Bosons with three-body repulsion on the simple cubic lattice at filling 1

Each site of the infinite simple cubic lattice holds any number of bosons, n = b†b. A site has 6 neighbours.
H = −Σ_⟨ij⟩ K_ij + Σ u_i, with K_ij = b_i†b_j + h.c. and u = ¾n(n − 1) + 2n(n − 1)(n − 2).
Bound e, the lowest energy per site at mean density ⟨n⟩ = 1.

Bounds and percentage ranges are rounded outwards (lower ends down, upper ends up), and the tail's coefficients down. Gaps and other percentages come from the printed numbers.

Anderson's bound writes H as a sum of overlapping cluster Hamiltonians h, each at least its lowest level. A chemical potential handles the density: replacing u by v = u + 3n shifts e by 3. Each h conserves N = Σ n, so small N can be diagonalized (levels at or near the minimum are rounded down, to certified floors). For the tail of large N, h is bounded by a sum of one-site floors, since ±K_ij ≤ n_i + n_j.
A bond has h = −K₁₂ + (1/6)(v₁ + v₂). On |1, 1⟩, |2, 0⟩ (symmetrized) it is [1, −2; −2, 5/4]. For N = 0…4 the lowest levels are 0, −0.5, −0.879, −0.839, −0.14. For whole n the floor is (1/3)n³ − 0.875n² + (1/24)n ≥ 2n − 4.75 on each end, so h ≥ 2N − 9.5, which is at least 0.5 from N = 5 on. So e ≥ −3 + 3 × (−0.879) ≥ −5.637.

For the star of bonds around a site, let h be 0.55u + 1.6n at the centre, plus the mean of 0.45u + 1.87n − 3K over its 6 neighbours. For N = 0…10 the lowest levels are 0, −0.428, −0.797, −1.087, −1.301, −1.443, −1.515, −1.5179, −1.448, −1.3, −1.067, and none is below −0.735 from there to N = 16. For whole n the floor is 1.1n³ − 2.8875n² + 0.3875n ≥ n − 3.975 on the centre and 0.15n³ − 0.39375n² + 0.055416n ≥ n − 2.3276 on each of 6 tips, so h ≥ N − 17.9406, which is at least −0.9406 from N = 17 on. The stars add up to H with u replaced by u + 3.47n, so e ≥ −3.47 − 1.5179 ≥ −4.988.

Trial states bound e from above. The best Gutzwiller product of one-site states that was found has probabilities P(0), P(1), … ≈ 0.282, 0.461, 0.232, 0.024, 0.001, <0.001, … with |⟨b⟩| = 0.96. From its unrounded amplitudes, on-site energy 0.7814 and hopping −5.5369 give e ≤ −4.755. Products of clusters of 2 sites, holding 1/6 of the bonds, give −4.763. Those of 4 sites, holding 1/3 of the bonds, give −4.771.

In the table, a cluster's bonds first have equal weights within a class, each with its share of its ends. Then each u, n and bond gets its own weight. The chemical potential is optimized for every entry. Sectors up to the listed N are certified one by one, on symmetric states, which hold the lowest level by Perron–Frobenius. Gaps from the reweighted bounds to −4.771 are relative to T = 5.54, the size of the hopping energy in the cluster product.
clusters | sites | N ≤ | states in the largest sector | e ≥ (equal) | e ≥ (reweighted) | gap | seconds
bonds | 2 | 24 | 13 | −5.637 | −5.637 | 16% | 0.04
4-rings | 4 | 10 | 47 | −5.188 | −5.188 | 7.5% | 0.03
two 4-rings on one bond | 6, 6 | 15 | 3936 | −5.069 | −5.053 | 5.1% | 1
stars | 7 | 17 | 797 | −4.990 | −4.988 | 3.9% | 0.4

For the stars, leaving the weights of n or of u unoptimized gives −4.988 or −4.990. With all weights free, also making equivalent sites agree on every P(n) up to n = 4 adds nothing visible. At the reweighted optimum (−4.988) the 7-site cluster has N = 7, and P(n) ≈ 0.272, 0.476, 0.233, 0.019, <0.001, … on a site of degree 6, against 0.281, 0.463, 0.232, 0.024, <0.001, … in the cluster product. Thus −4.988 ≤ e ≤ −4.771, and the Gutzwiller bound is too high by 0.28% to 4.3% of T.

With the hopping scaled by s, using reweighted stars:
s | e ≥ | Gutzwiller e ≤ | its largest |⟨b⟩|
1/4 | −0.901 | −0.809 | 0.89
1/2 | −2.211 | −2.059 | 0.93
3/4 | −3.583 | −3.386 | 0.95
5/4 | −6.414 | −6.151 | 0.97
3/2 | −7.855 | −7.565 | 0.97
2 | −10.763 | −10.429 | 0.98
As e is concave in s, the true hopping energy at s = 1 is at least (−10.763 + 4.771)/1 = −5.992 and at most (−4.771 + 0.901)/0.75 = −5.16.